¹³⁵Sn in the f7/2–p3/2–p1/2–h9/2–f5/2 shell model with a quadrupole force, spin 5/2

¹³⁵Sn is modelled as three neutrons outside an inert ¹³²Sn core, in the finite basis of the orbits 1f7/2, 2p3/2, 2p1/2, 0h9/2 and 1f5/2 at ε = 0, 0.9, 1.4, 1.6 and 2 MeV. They interact only through the force −0.02 MeV·(r₁r₂/b²)² P₂(cos θ₁₂) between distinct nucleons, for oscillator orbitals of length b. Bound E, the lowest of the 61 levels with spin I = 5/2.

Bounds are rounded outwards (lower ones down, upper ones up). Gaps come from the printed numbers.

Some diagonal elements of the interaction V, in MeV:
f7/2–f7/2, J = 0, 2, 4, 6: −0.201, −0.094, 0.067, 0.067
f7/2–p3/2, J = 2…5: −0.126, 0.067, 0.025, 0.129
f7/2–p1/2, J = 3, 4: 0, 0
p3/2–p3/2, J = 0, 2: −0.169, 0.101
p3/2–p1/2, J = 1, 2: 0.169, 0.034
p1/2–p1/2, J = 0: 0
Between J = 0 pairs in f7/2, p3/2, p1/2, h9/2, f5/2, V ≈ [−0.201, −0.262, 0, −0.009, −0.028; −0.262, −0.169, −0.239, 0, −0.050; 0, −0.239, 0, 0, −0.249; −0.009, 0, 0, −0.205, −0.162; −0.028, −0.050, −0.249, −0.162, −0.193].

Average over all determinants of (f7/2)³. Pair counts times means of the unrounded V are 3·0.029 for f7/2–f7/2. With Σε = 0, this centroid, taken without regard to spin, is 0.09.

H is the sum over 3 pairs of V + (ε₁ + ε₂)/2, whose lowest eigenvalues are at least −0.274 (J = 0), −0.155 (J = 2), −0.028 (J = 4) and 0.059 (J = 6). So E ≥ 3·(−0.274) ≥ −0.83. By Sasaki's bound one pair state holds at most (3 − 1)/2 = one pair, so filling the multiplets gives E ≥ 1·(−0.274) + 2·(−0.155) ≥ −0.59.

Minimizing ⟨H⟩ over two-body density matrices that obey necessary conditions gives a lower bound. Coupled to good angular momentum, the matrix has 241 entries, with ⟨I²⟩ = 35/4 (which fixes the spin only on average). D, Q and G require ⟨O†O⟩ ≥ 0 for O = aa, a†a† and a†a, and T1 and T2 require ⟨O†O + OO†⟩ ≥ 0 for a†a†a† and a†a†a, in blocks labelled by the rank of O. Where a row's optimum clearly violates a block not yet imposed, one is named.
conditions | blocks, largest size | E ≥ | gap | violated eigenvalue | time
D | 9, 11 | −0.390 | 81% | G(3): −0.20 | 80 ms
DQ | 18, 11 | −0.390 | 81% | G(3): −0.20 | 0.1 s
DG | 19, 20 | −0.288 | 43% | T2(1/2): −0.040 | 0.4 s
DQG | 28, 20 | −0.288 | 43% | T2(1/2): −0.040 | 0.4 s
+T1 | 40, 65 | −0.288 | 43% | T2(1/2): −0.040 | 3 s
+T2 | 53, 204 | −0.271 | 36% | – | 65 s
From above, diagonalization (345 states, 30 ms) gives −0.175. So −0.271 ≤ E ≤ −0.175 MeV, with the lower bound from the +T2 row, whose own certificate isn't printed. Gaps to that upper bound are shares of 0.265 MeV, the trial state's gain below the centroid.

In the trial state, the DQG certificate's squares make up its gap of 0.113 MeV (G 62%, D 38%). Of its 10 G blocks, this matters most. Listed, from unrounded values, are the lowest eigenvalue at the DQ optimum, the MeV lost if the block is dropped, and its squares' value in the trial state.
block | eigenvalue | loss | value
(3) | −0.20 | 0.026 | 0.06

The orbits' occupations (uncertified), and the number of pairs in the fullest J = 0 state:
optimum | f7/2 | p3/2 | p1/2 | h9/2 | f5/2 | pairs
DQ | 2.84 | 0.14 | 0.004 | 0.002 | 0.01 | 1.71
DQG | 2.87 | 0.12 | 0.001 | 0.001 | 0.01 | 0.99
+T1 | 2.87 | 0.12 | 0.001 | 0.001 | 0.01 | 0.99
+T2 | 2.88 | 0.12 | 0.001 | <0.001 | 0.01 | 1.03
diagonalization | 2.91 | 0.08 | 0.001 | 0.001 | 0.01 | 0.003

The lowest level of each of these spins, with the same H, has these two lower bounds and upper bound:
I | DQG | +T2 | E ≤
1/2 | −0.34 | −0.33 | 0.74
3/2 | −0.33 | −0.31 | −0.12
5/2 | −0.29 | −0.28 | −0.17
7/2 | −0.25 | −0.23 | −0.16
9/2 | −0.19 | −0.16 | 0.12
11/2 | −0.11 | −0.08 | 0.00
13/2 | −0.02 | 0.02 | 1.05
These figures can't order I = 1/2, 3/2 or 7/2 against I = 5/2. Above the I = 5/2 level, I = 11/2 lies at 0.09 to 0.28, I = 9/2 lies at 0.01 to 0.40 and I = 13/2 lies at 0.19 to 1.33 MeV.